Relaxation rate of a kinetically constrained spin chain

In equilibrium the sites of an infinite chain independently hold 0 or 1, with probabilities 1/3 and 2/3. Site i is redrawn at rate 1 in the surroundings 0·00, 0·11, 1·01, 1·10, 1·11 (the dot is site i), and is frozen otherwise. Bound the generator's gap Δ.

All bounds are rounded outwards (lower ones down, upper ones up). The percentage width comes from the printed bounds, as does the percentage after “at least”, which is rounded down.

Minus the generator is H = Σhᵢ, where hᵢ = g(1 − average over site i), and the rate g depends on the context, which is written with a dot for that site. A site with 11 on its right is always mobile, so that string can spread to free any site, and only constants are invariant.

On 2 free sites (in parentheses) between fixed ones, the nonzero blocks of H are
0(00,01,10)00: [[4,−2,−2], [−1,1,0], [−1,0,1]]/3, eigenvalues 0, 1/3, 5/3
0(00,10,11)01 (and 1 more with this spectrum): [[2,−2,0], [−1,3,−2], [0,−1,1]]/3, characteristic polynomial x(9x² − 18x + 7), eigenvalues 0, (3 − √2)/3, (3 + √2)/3
0(00,01,10,11)11 (and 1 more with this spectrum): [[2,−2,0,0], [−1,3,0,−2], [0,0,2,−2], [0,−1,−1,2]]/3, characteristic polynomial x(x − 1)(3x² − 6x + 2), eigenvalues 0, (3 − √3)/3, 1, (3 + √3)/3
0(01,10,11)10 (and 1 more with this spectrum): [[2,0,−2], [0,2,−2], [−1,−1,2]]/3, eigenvalues 0, 2/3, 4/3
1(00,01,10,11)11: [[4,−2,−2,0], [−1,3,0,−2], [−1,0,3,−2], [0,−1,−1,2]]/3, eigenvalues 0, 1 (×2), 2

On 3 free sites, the slowest blocks of H are
0(000,001,010,011,100,101,111)00: [[6,−2,−2,0,−2,0,0], [−1,1,0,0,0,0,0], [−1,0,1,0,0,0,0], [0,0,0,2,0,0,−2], [−1,0,0,0,3,−2,0], [0,0,0,0,−1,3,−2], [0,0,0,−1,0,−1,2]]/3, characteristic polynomial x(3x − 1)(243x⁵ − 1377x⁴ + 2727x³ − 2259x² + 708x − 46), eigenvalues 0, 0.0864, 1/3, 0.550, 1.05, …
1(000,001,010,011,100,101,110,111)00: [[4,−2,−2,0,0,0,0,0], [−1,3,0,0,0,−2,0,0], [−1,0,3,0,0,0,−2,0], [0,0,0,2,0,0,0,−2], [0,0,0,0,2,−2,0,0], [0,−1,0,0,−1,4,0,−2], [0,0,−1,0,0,0,1,0], [0,0,0,−1,0,−1,0,2]]/3, characteristic polynomial x(x − 1)(81x⁶ − 486x⁵ + 1089x⁴ − 1128x³ + 542x² − 104x + 4), eigenvalues 0, 0.0504, 0.384, 0.622, 1, …

Upper bounds. A test function Σₓe^(ikx)uₓ gives Δ ≤ f/S, its Dirichlet form over its variance, per site. Below, [w] is 1 where the string w occurs and 0 elsewhere. For u = [1000] at k = π, f sums probability × rate × |change|² over one direction of each move that contributes: 000(1→0)000 2/2187 × 1/3 × 1; 100(1→0)000 4/2187 × 1/3 × 4; 100(1→0)001 8/2187 × 1/3 × 1; 100(1→0)11 16/729 × 1/3 × 1; 10(1→0)001 8/729 × 1/3 × 1. S is the Fourier sum of the covariances at all distances, and both come from unrounded values. The best few distinct bounds from each length of string, with k the best multiple of π/2 or π/3 for each u:
u | mean | covariance at distance 0, 1, … | k | S | f | Δ ≤
[0] | 1/3 | 2/9 | 0 | 2/9 | 14/81 | 7/9
[00] | 1/9 | 8/81, 2/81 | 0 | 4/27 | 8/81 | 2/3
[01] | 2/9 | 14/81, −4/81 | π | 22/81 | 58/243 | 29/33
[000] | 1/27 | 26/729, 8/729, 2/729 | π | 14/729 | 10/729 | 5/7
[101] | 4/27 | 92/729, −16/729, 8/729 | π | 140/729 | 116/729 | 29/35
[1000] | 2/81 | 158/6561, −4/6561, −4/6561, −4/6561 | π | 166/6561 | 98/6561 | 49/83
[10001] | 4/243 | 956/59049, −16/59049, −16/59049, −16/59049, … | π/3 | 980/59049 | 712/59049 | 178/245
[100010] | 4/729 | 0.00546, −16/531441, −16/531441, −16/531441, … | π | 3076/531441 | 808/177147 | 606/769
Optimizing u on 2, 3, 7, 9 sites (2, 4, 64, 256 parameters, 0.4 s) gives Δ ≤ 0.637, 0.549, 0.361, 0.356 at k = 0, π, 41π/48, 5π/6.

Lower bounds. Let εₘ be the least nonzero level of m consecutive terms with the worst fixed boundary. Terms more than 2 apart commute, so their products are ≥ 0, and ‖h‖ ≤ 1. Squaring the block and adding its translates, as Knabe did, then gives Δ ≥ (mεₘ − 2²)/(m − 2), which no length below makes positive. More flexibly, a semidefinite program makes Σᵢⱼhᵢhⱼ/(m − |i − j|) − γΣhᵢ/m + Y⊗1 − 1⊗Y ≥ 0 on the block, where Y acts on the excited states of m − 1 terms, within each class of strings that they connect. Over all translates Y cancels and only distant products are missing, so H² ≥ γH and Δ ≥ γ.
m | largest matrix | εₘ ≥ | that boundary | unknowns in Y | γ | seconds
3 | 8 | 0.0503 | 1…00 | 33 | fails (≈ −0.86) | 0.02
4 | 16 | 0.0417 | 0…00 | 196 | fails (≈ −0.11) | 0.04
5 | 32 | 0.0380 | 0…01 | 915 | 0.189 | 0.3
6 | 64 | 0.0360 | 0…10 | 3906 | 0.321 | 9.5
7 | 128 | 0.0352 | 0…01 | – | not run | 0.06
8 | 256 | 0.0386 | 1…01 | – | not run | 0.2

What mattered at m = 5. Each version of that inequality is limited by a worst block state (uncertified), whose products at distance 0, 1, … add up to about the best γ, in units of its energy. With Y = 0 it has 1, 5, 37, 15, 42% of its energy on successive terms, whereas Y forces equal shares.
version | % of its energy in the leading contexts | products by distance | γ
Y = 0 | 0·00: 86, 1·01: 7, 1·10: 6, the rest: 1 | 1.000, −0.355, −1.019, 0.063, 0.007 | none
no products beyond distance 2 | 0·00: 72, 1·01: 15, 1·10: 8, 0·11: 4, the rest: 1 | 1.000, −0.588, −0.500 | none
full | 0·00: 56, 1·10: 23, 1·01: 10, 0·11: 7, the rest: 4 | 1.000, −0.659, −0.246, 0.062, 0.033 | 0.189

So 0.321 ≤ Δ ≤ 0.356, a width of 9.8% of the upper bound. The level ε₈ ≤ 0.0387, with <1, 5, 16, 31, 28, 12, 7, 1% of its energy on successive terms, lies at least 87% below Δ: the ends put it inside the bulk gap.